The transverse-field Ising model on a truncated tetrahedron, at Γ = 1

With Pauli matrices on 12 sites, H = C − Γ Σ Xᵢ and C = Σ J ZᵢZⱼ over 18 bonds:
J = 1 on 1–11, 1–12, 2–3, 2–4, 3–4, 5–6, 5–7, 6–7, 8–9, 8–10, 9–10, 11–12
J = −1 on 1–2, 3–9, 4–5, 6–12, 7–8, 10–11
Bound the lowest energy E₀.

Bounds are rounded outwards (lower ones down, upper ones up), and the values g(b) are rounded down before they are summed. Errors come from the printed bounds.

C is least, −10, in 18 configurations, such as {1,2,7,8} down, which frustrates 3–4, 5–6, 9–10, 11–12. So −10 − 12×1 = −22 ≤ E₀ ≤ −12, the energy with every X = 1. Give each site half of its bonds' energy, of size at most ½Σ|J|. Xᵢ anticommutes with that, so E₀ ≥ −12×√(1² + 1.5²) ≥ −21.634. That ignores frustration. Sharing out only 0.45C, and bounding the rest by C's minimum, E₀ ≥ −0.55×10 − 12×√(1² + 0.675²) ≥ −19.978.

No off-diagonal element is positive, so E₀ ≥ min Hψ/ψ over configurations, for any ψ > 0 (Barta). Take ψ = r^(C/2) with r = 0.685. If flipping site i raises C by 2bᵢ, then Hψ/ψ = Σ g(bᵢ) with g(b) = −b/2 − 0.685ᵇ, which is at least −1.822 at b = 3, −1.185 at 1, −0.96 at −1, −1.612 at −3. The worst configuration at each value of C:
C | configurations | down spins of the worst | Hψ/ψ
−10 | 18 | {1,2,7,8} | 4g(3) + 8g(1) ≥ −16.768
−8 | 120 | {1,2,3,7,8} | 4g(3) + 6g(1) + 2g(−1) ≥ −16.318
−6 | 344 | {1,2,3,6,7,8} | 4g(3) + 4g(1) + 4g(−1) ≥ −15.868
−4 | 576 | {1,2,4,5,7} | 3g(3) + 5g(1) + 3g(−1) + g(−3) ≥ −15.883
−2 | 690 | {1,2,3,4,7,8} | 3g(3) + 4g(1) + 3g(−1) + 2g(−3) ≥ −16.31
0 | 720 | {1,2,3,5,6,7,9} | 2g(3) + 5g(1) + 2g(−1) + 3g(−3) ≥ −16.325
2 | 672 | {1…5,7} | 2g(3) + 3g(1) + 4g(−1) + 3g(−3) ≥ −15.875
4 | 480 | {1,2,5,6,7} | 2g(3) + 2g(1) + 4g(−1) + 4g(−3) ≥ −16.302
6 | 246 | {1,2,3,5,6,7} | g(3) + 3g(1) + 3g(−1) + 5g(−3) ≥ −16.317
8 | 120 | {1,5,6,7,9} | 4g(1) + 2g(−1) + 6g(−3) ≥ −16.332
10 | 72 | {2,3,4,6} | 2g(1) + 4g(−1) + 6g(−3) ≥ −15.882
12 | 32 | {2,3,4,6,7} | g(1) + 4g(−1) + 7g(−3) ≥ −16.309
14 | 6 | {2…7} | 4g(−1) + 8g(−3) ≥ −16.736
So Barta's bound is E₀ ≥ −16.768.

The eigenvector certifies −15.49600 ≤ E₀ ≤ −15.49599. It has mean X ≈ 0.77, and weight ≈ 0.17 on the 18 minima of C. Optimized Barta and Rayleigh bounds, with sizes counted after symmetry, and errors from that upper end relative to the 3.49599 that it gains below −12:
  log ψ ∝ C (1 parameter): −16.762 (36%) and −15.341 (4.4%)
  a weight per bond (2 parameters): −16.274 (22%) and −15.372 (3.5%)
  + ZᵢZⱼ at distance 2 (3 parameters): −15.863 (10%) and −15.463 (0.94%)
  + all ZᵢZⱼ (5 parameters): −15.693 (5.6%) and −15.4898 (0.18%)
  + any function of each bᵢ (6 parameters): −15.633 (3.9%) and −15.4928 (0.091%)
Minimizing ⟨H⟩ subject only to ⟨O†O⟩ ≥ 0 needs no enumeration. It gives −16.099 (17%; 16 moments) with O spanned by 1 and single Paulis, −16.079 (17%; 34 moments) with bond ZZ too and −15.553 (1.6%; 202 moments, 0.4 s) with all bond strings.

The two simple lower bounds at other fields, each retuned, with wC shared out among the sites and the rest bounded by C's minimum:
Γ | w | anticommutation ≥ | r | Barta ≥ | E₀ ≤
0.25 | 0.1 | −12.50 | 0.445 | −10.98 | −10.44
3 | 1 | −40.25 | 0.857 | −38.14 | −37.35
10 | 1 | −121.35 | 0.9521 | −120.71 | −120.43